An electron around a charged core in a spherical shell with a Neumann wall: local-energy bounds

In effective atomic units, H = −½∇² − 1/r acts in the 3D continuum region 3 < r < 6, with ψ = 0 at r = 3 and ∂ψ/∂r = 0 at r = 6. Bound E, the lowest level with ℓ = 0, from both sides. Levels are counted within that sector.

Bounds, including intermediate ones, are rounded outwards (lower ones down, upper ones up). Gaps and shortfalls come from the printed numbers.

Since −1/r ≥ −1/3, and the lowest level without it is at least 0.07547, E ≥ −0.2579.

Put r = 3 + 3x and write the radial function as f(x)/r. On 0 < x < 1,
  Hf = [−(1 + x)f″ − 6f]/(18 + 18x).
The boundary conditions are f(0) = 0 and f′(1) = ½f(1). If f > 0 inside, E lies between the extremes of the local energy e = Hf/f (Barta). For e to stay finite, f needs f″(0) = 0.

For f = a₀ + a₁x + a₂x² + a₃x³ that means a₀ = 0, a₂ = 0 and a₀ − a₁ − 3a₂ − 5a₃ = 0, so f = 5x − x³ = x(5 − x²). Then e = (−4 + x + x²)/(15 + 15x − 3x² − 3x³), which is least at x = 0 and greatest at x = 1, so −4/15 ≤ E ≤ −1/12.

Degree 4 allows:
  f = x(3 − 2x² + x³) = 3x − 2x³ + x⁴,
  f′ = 3 − 6x² + 4x³,
  f″ = −12x + 12x²,
  (18 + 18x)·Hf = −6x − 6x⁴,
  e = (−1 − x³)/(9 + 9x − 6x² − 3x³ + 3x⁴).
Expand both polynomials in x^j(1 − x)^(4 − j):
j | numerator | denominator | ratio
0 | −1 | 9 | −0.1111
1 | −4 | 45 | −0.0889
2 | −6 | 75 | −0.0800
3 | −5 | 48 | −0.1042
4 | −2 | 12 | −0.1667
The denominators are positive, so f has no other zero and e is a weighted mean of the ratios. Rows 4 and 2 prove −0.1667 ≤ E ≤ −0.0800.

Degree 6 does better:
  f = x(228 − 145x² + 114x³ − 42x⁴ + 7x⁵) = 228x − 145x³ + 114x⁴ − 42x⁵ + 7x⁶,
  f′ = 228 − 435x² + 456x³ − 210x⁴ + 42x⁵,
  f″ = −870x + 1368x² − 840x³ + 210x⁴,
  (18 + 18x)·Hf = −498x − 498x² + 342x³ − 54x⁴ + 42x⁵ − 42x⁶,
  e = (−83 − 83x + 57x² − 9x³ + 7x⁴ − 7x⁵)/(684 + 684x − 435x² − 93x³ + 216x⁴ − 105x⁵ + 21x⁶).
Expand both polynomials in x^j(1 − x)^(6 − j):
j | numerator | denominator | ratio
0 | −83 | 684 | −0.121345
1 | −581 | 4788 | −0.121345
2 | −1603 | 13245 | −0.121027
3 | −2271 | 18687 | −0.121528
4 | −1753 | 14427 | −0.121508
5 | −705 | 5832 | −0.120885
6 | −118 | 972 | −0.121399
Rows 3 and 5, rounded outwards, prove −0.121529 ≤ E ≤ −0.120884. Subdivision sharpens that to −0.121400 ≤ E ≤ −0.121215, with e least at x = 1.

The next level in the sector is Δ ≈ 1.07 higher. Polynomials fitted to flatten e about a numerical solution's energy, checked exactly, give:
degree | lower | upper | gap/Δ | seconds
5 | −0.1233 | −0.1191 | 0.0039 | 0.008
7 | −0.121302 | −0.121253 | 4.6e-5 | 0.01
9 | −0.1212792 | −0.1212772 | 1.9e-6 | 0.01
11 | −0.121278248 | −0.121278201 | 4.4e-8 | 0.02

At E ≈ −0.1213 the eigenfunction's series begins x − 0.636x³ + 0.5x⁴ − 0.179x⁵, and f/228 begins x − 0.636x³ + 0.5x⁴ − 0.184x⁵. The printed f of degree 6 has ⟨r⟩ ≈ 5.148, against 5.148 for the eigenfunction (both uncertified). Its bounds are 1.7e-4 Δ apart, while its mean energy agrees with E to 1e-8 Δ. The comparison bound falls short of the best upper bound by 0.13 Δ (potential's minimum).

The sector's lowest level of H + g/r is concave in g, with slope ⟨1/r⟩. Local-energy bounds put it above −0.101547 at g = 0.1, above −0.141023 at g = −0.1 and below −0.121278 at g = 0. The two chords give 0.19731 ≤ ⟨1/r⟩ ≤ 0.19745.